Temple and Lehmann bounds for a sum of two powers in the p wave

In the continuum in three dimensions, H = −∇² + V(r) (ħ = 1, mass ½), with V(r) = r² + √r. Bound the lowest level E with ℓ = 1, using N-term polynomials in r times r² e^(−1.75r) or in r² times r² e^(−0.5r²) as reduced radial functions. Errors are relative to the kinetic energy.

Bounds are rounded outwards (lower ones down, upper ones up), and Temple's parameter ρ is rounded down. Errors and the gap come from the printed numbers.

Temple's bound, E ≥ ⟨H⟩ − σ²/(ρ − ⟨H⟩) with σ² = ⟨H²⟩ − ⟨H⟩², follows from (H − E)(H − ρ) ≥ 0. It needs a ρ above ⟨H⟩ and no higher than the rest of this sector's spectrum. Interval arithmetic shows V + 2/r² ≥ 125.9695 + 0.0178827264/sinh²(0.096r) − 125.079552 sech²(0.096r). That Pöschl–Teller potential, a constant plus α²s(s − 1)/sinh²(αr) − α²b(b + 1) sech²(αr) with α = 0.096, s = 1.98 and b = 116, adds −α²(b − s − 2n)² to that constant for n nodes. It therefore has its second level at 125.9695 − (0.096·112.02)² ≈ 10.323, so take ρ = 10.3. For reference, node counting gives 6.20046648 < E < 6.20046650, with a kinetic energy near 2.65. The tables give the N-term Ritz upper bound, that state's variance and Temple bound, and Lehmann's lower bound. Brackets give errors from the middle of the node count's interval.

For u = r² e^(−1.75r), Hu/u = 7/r − 3.0625 + √r + r². ⟨1/r⟩ = 7/8 = 0.875, ⟨√r⟩ = 45√14 √π/256 ≈ 1.165766 and ⟨r²⟩ = 120/49 ≈ 2.448980, so ⟨H⟩ ≈ 6.677246. The square is 49/r² − 42.875/r + 14/√r + 9.37890625 − 6.125√r + 15r − 6.125r² + 2r^(5/2) + r⁴, so ⟨H²⟩ ≈ 50.0208 − 37.5156 + 12.6939 + 9.3789 − 7.1403 + 21.4286 − 15.0000 + 6.8043 + 11.1953 ≈ 51.8659 and σ² ≈ 7.2803. Temple subtracts 7.2803/3.6228 ≈ 2.010.
With u normalized and ru added, the matrices of 1, H and H² are S ≈ [[1, 1.42857], [1.42857, 2.44898]], H ≈ [[6.67725, 9.35488], [9.35488, 18.0975]] and G ≈ [[51.8659, 64.7666], [64.7666, 154.236]]. From the unrounded entries, Ritz's equation is λ² − 18.9181λ + 81.6524 ≈ 0. Lehmann's bound, the best Temple bound in the span, is the root below ρ of det(G − ρH − λ(H − ρS)), here λ² − 34.9684λ + 156.311 ≈ 0.
N | Ritz | its σ² | its Temple bound | Lehmann
1 | 6.68 (18%) | 7.28 | 4.66 (58%) | 4.66 (58%)
2 | 6.67 (18%) | 6.33 | 4.92 (48%) | 5.26 (35%)
3 | 6.285 (3.2%) | 1.34 | 5.95 (9.5%) | 6.06 (5.3%)
4 | 6.234 (1.3%) | 1.20 | 5.93 (10%) | 6.09 (4.2%)
6 | 6.2061 (0.21%) | 0.181 | 6.161 (1.5%) | 6.185 (0.58%)
8 | 6.2022 (0.065%) | 0.101 | 6.177 (0.89%) | 6.1922 (0.31%)
At N = 8 (50 ms), the Ritz state's innermost 1% of probability carries 59% of σ², and its outermost 1% carries 26%.

For u = r² e^(−0.5r²), Hu/u = 5 + √r. ⟨√r⟩ ≈ 1.2098928, so ⟨H⟩ ≈ 6.2098928. The square is 25 + 10√r + r, so ⟨H²⟩ ≈ 25.000000 + 12.098928 + 1.504506 ≈ 38.603434 and σ² ≈ 0.040665. Temple subtracts 0.040665/4.0901 ≈ 0.009942.
Adding r²u gives S ≈ [[1, 2.5], [2.5, 8.75]], H ≈ [[6.20989, 15.8272], [15.8272, 66.227]] and G ≈ [[38.6034, 101.495], [101.495, 534.846]]. From the unrounded entries, Ritz's equation is λ² − 16.571022λ + 64.304908 ≈ 0. Lehmann's is λ² − 17.498911λ + 70.053018 ≈ 0.
N | Ritz | its σ² | its Temple bound | Lehmann
1 | 6.2099 (0.36%) | 0.04066 | 6.19995 (0.019%) | 6.19995 (0.019%)
2 | 6.20110 (0.024%) | 0.00568 | 6.19971 (0.029%) | 6.19995 (0.019%)
3 | 6.20058 (0.0043%) | 0.00158 | 6.20019 (0.010%) | 6.20021 (0.0097%)
4 | 6.200500 (0.0013%) | 0.000634 | 6.20034 (0.0048%) | 6.20034 (0.0048%)
6 | 6.2004725 (0.00023%) | 0.000177 | 6.200429 (0.0014%) | 6.200429 (0.0014%)
8 | 6.2004683 (0.000068%) | 0.0000722 | 6.200450 (0.00062%) | 6.200450 (0.00062%)
At N = 8 (40 ms), the Ritz state's innermost 1% of probability carries 53% of σ², and its outermost 1% carries 12%. The node count's ρ = 10.35 would take Lehmann's bound to 6.200451 (0.00058%).

With ρ = 10.3, the tables give at best 6.200450 ≤ E ≤ 6.2004683, a gap of 0.00069%.